Moment hierarchy for the spin-1 Heisenberg model on the line graph of the tungsten carbide net, J = (1, 0.5, 0.4)

Spins 1 sit on the infinite line graph of the tungsten carbide net (a site on each of its bonds, with two sites joined if those bonds meet). Its 3D cell has six sites (A1 to A6), and A2(0,0,1) is A2 shifted by (0,0,1) cells. Each cell's 30 bonds form three symmetry classes:
class 1, J₁ = 1: A1–A2, A1–A2(0,0,1), A3–A5, A3–A5(0,0,−1), A4–A6, A4–A6(0,0,−1) (making chains)
class 2, J₂ = 0.5: A1–A3, A1–A3(1,0,1), A1–A4, A1–A4(1,1,1), A2–A5, A2–A5(1,0,−1), A2–A6, A2–A6(1,1,−1), A3–A6, A3–A6(0,1,−1), A4–A5, A4–A5(0,−1,−1) (making a connected net)
class 3, J₃ = 0.4: A1–A5, A1–A5(1,0,0), A1–A6, A1–A6(1,1,0), A2–A3, A2–A3(1,0,0), A2–A4, A2–A4(1,1,0), A3–A4, A3–A4(0,1,0), A5–A6, A5–A6(0,1,0) (making sheets)
H = Σ J Sᵢ·Sⱼ counts each bond once, with ħ = 1. Bound the ground-state energy per site, e.

Bounds and proved ranges are rounded outwards (lower ends down, upper ends up), and a tiny safety margin can shift even round values. Gaps and percentages come from the printed numbers.

Let c₁, c₂, c₃ be the means of ⟨S·S⟩ over each class. Then e = c₁ + c₂ + 0.8 c₃. Adding angular momenta shows 2c₁ ≥ −3 on a two-arm star (A1, A2, A2(0,0,1)), 2c₁ + 4c₂ ≥ −7 on a six-arm star (A1, A2, A3, A4, A2(0,0,1), A3(1,0,1), A4(1,1,1)) and 3c₁ + 6c₂ + 6c₃ ≥ −6 on a 6-site simplex (A1, A2, A3, A4, A5, A6). Multiplying by 0.25, 0.05 and 2/15 and summing gives e ≥ −1.9000.

Any state bounds e from above. These repeat a unit along the given cell vectors, perhaps with commuting or disjoint gates on top, so that interval arithmetic can evaluate them on the infinite lattice.
optimized unit | repeated by | e ≤
six unentangled spins | (1,0,0) (0,1,0) (0,0,1) | −1.2 + 10⁻⁶
six spins with 30 commuting gates exp(−iθSᶻSᶻ), one a bond, in local axes | (1,0,0) (0,1,0) (0,0,1) | −1.4698
two 9-site clusters | (1,1,−1) (1,0,1) (0,1,1) | −1.4003
one 10-site and one 8-site cluster joined by six 3-site gates | (1,2,−1) (1,0,0) (0,1,1) | −1.5026

The matrix ⟨P†Q⟩ over any list of operators is positive semidefinite in every state. A ground state averaged over symmetries keeps its energy, so entries can be equated under translations and 24 point operations, and many vanish or coincide by spin symmetries and time reversal. Optimizing over the remaining entries, or moments, is a semidefinite program, whose dual certificate is verified in interval arithmetic. The list is centred on A1, with 1 included, and reach is the sum of an operator's sites' distances from the centre, in bonds. For example, with A1, A2, A3 as sites 0 to 2, the matrix's real part, summed over components, includes
P \ Q | S₀ | S₁ | S₂ | iS₀×S₁ | iS₀×S₂
S₀ | 2 | c₁ | c₂ | −c₁ | −c₂
S₁ | c₁ | 2 | c₃ | c₁ | 0
S₂ | c₂ | c₃ | 2 | 0 | c₂
iS₀×S₁ | −c₁ | c₁ | 0 | 4 − c₁ − ⟨(S₀·S₁)²⟩ | 2c₃ − Re⟨(S₀·S₁)(S₀·S₂)⟩
iS₀×S₂ | −c₂ | 0 | c₂ | 2c₃ − Re⟨(S₀·S₁)(S₀·S₂)⟩ | 4 − c₂ − ⟨(S₀·S₂)²⟩

rung | operators added (how many) | moments | e ≥ | relative gap to −1.5026 | uncertified c₁, c₂, c₃ | seconds
1 | Sᵢ to reach 1 (11) | 12 | −2.4001 | 60% | −2.00, −2.00, 2.00 | <0.1
2 | Sᵢ·Sⱼ on bonds to reach 3 (80) | 363 | −2.4001 | 60% | −2.00, −2.00, 2.00 | 0.2
3 | Sᵢ×Sⱼ on bonds to reach 2 (30) | 475 | −1.6807 | 12% | −1.43, −0.81, 0.70 | 0.3
4 | rank-2 SᵢSⱼ on bonds to reach 2 (30) | 475 | −1.6807 | 12% | −1.43, −0.81, 0.70 | 0.3
5 | three-spin products to reach 2 (180) | 1323 | −1.6193 | 7.8% | −1.39, −0.78, 0.68 | 3
6 | Sᵢ to reach 2 (57); Sᵢ·Sⱼ on bonds to reach 4 (194); Sᵢ×Sⱼ on bonds to reach 4 (194); rank-2 SᵢSⱼ on bonds to reach 4 (194) | 4289 | −1.5822 | 5.3% | −1.35, −0.75, 0.65 | 48
Rank 2 is the symmetric traceless part of the tensor product, and pairs two steps apart get all three products. Three-spin products live on connected triples, as Sᵢ(Sⱼ·Sₖ) and Sᵢ·(Sⱼ×Sₖ). The levels of a bond require −c₃ ≥ −1, but rungs 1 and 2 have −2.00 and −2.00. Rung 3 has −0.70.

Starting from rung 5's −1.6193, each group of operators is either dropped or extended by one shell, and the extensions' gains were used to choose rung 6:
operators | e ≥ if dropped | next reach (how many) | moments | e ≥ if extended
Sᵢ | −1.6596 | 2 (57) | 2337 | −1.6101
Sᵢ·Sⱼ on bonds | −1.6384 | 4 (194) | 1825 | −1.6162
Sᵢ×Sⱼ on bonds | −1.8306 | 3 (80) | 1778 | −1.6088
rank-2 SᵢSⱼ on bonds | −1.6193 | 3 (80) | 1778 | −1.6193
products of spins two steps apart | absent | 2 (213) | 2868 | −1.6034
three-spin products | −1.6807 | not run | – | –
Dropping Sᵢ×Sⱼ on bonds costs most, 0.2113 or 181% of that rung's gap. Of the extensions that were run, that of products of spins two steps apart gains most, 0.0159 or 14% of that rung's gap.

Rung 6 raises the −1.9000 worked out above to −1.5822, with a separate certificate that isn't printed. So −1.5822 ≤ e ≤ −1.5026, which is 0.3026 to 0.3822 below the unentangled state's −1.2. Minimizing and maximizing a mean under rung 5 and e ≤ −1.5026 bounds it too.
symmetry-averaged mean | rung 6, uncertified | best trial state | proved range
c₁ | −1.345 | −1.307 | −1.501 to −1.051
c₂ | −0.755 | −0.782 | −1.169 to 0.114
c₃ | 0.647 | 0.732 | −0.199 to 0.997
S·S on A1–A3(1,0,0) (2 steps) | −0.601 | not run | −1.237 to 0.409
S·S on A1–A5(0,−1,0) (2 steps) | 0.553 | not run | ≥ −1.445
S·S on A1–A1(0,1,0) (3 steps) | 0.555 | not run | not run
S·S on A1–A2(0,1,0) (3 steps) | −0.550 | not run | not run

At other values of J₂, rung 5 and a state with commuting gates, its repeating unit and angles chosen afresh for each row, give these bounds, beside the rung's uncertified means:
J₂ | e ≥ | e ≤ | relative gap | c₁ | c₂ | c₃ | S·S on A1–A3(1,0,0)
−0.1 | −1.9319 | −1.7181 | 12% | −1.39 | 0.49 | −0.55 | 0.54
0.1 | −1.7383 | −1.5395 | 13% | −1.41 | 0.47 | −0.53 | 0.53
0.3 | −1.5692 | −1.3690 | 15% | −1.45 | 0.34 | −0.41 | 0.43
0.7 | −2.0059 | −1.8635 | 7.6% | −1.25 | −1.06 | 0.92 | −0.98
0.9 | −2.4466 | −2.2848 | 7.1% | −1.17 | −1.13 | 0.95 | −1.02
1.3 | −3.3721 | −3.1584 | 6.8% | −1.08 | −1.17 | 0.96 | −1.04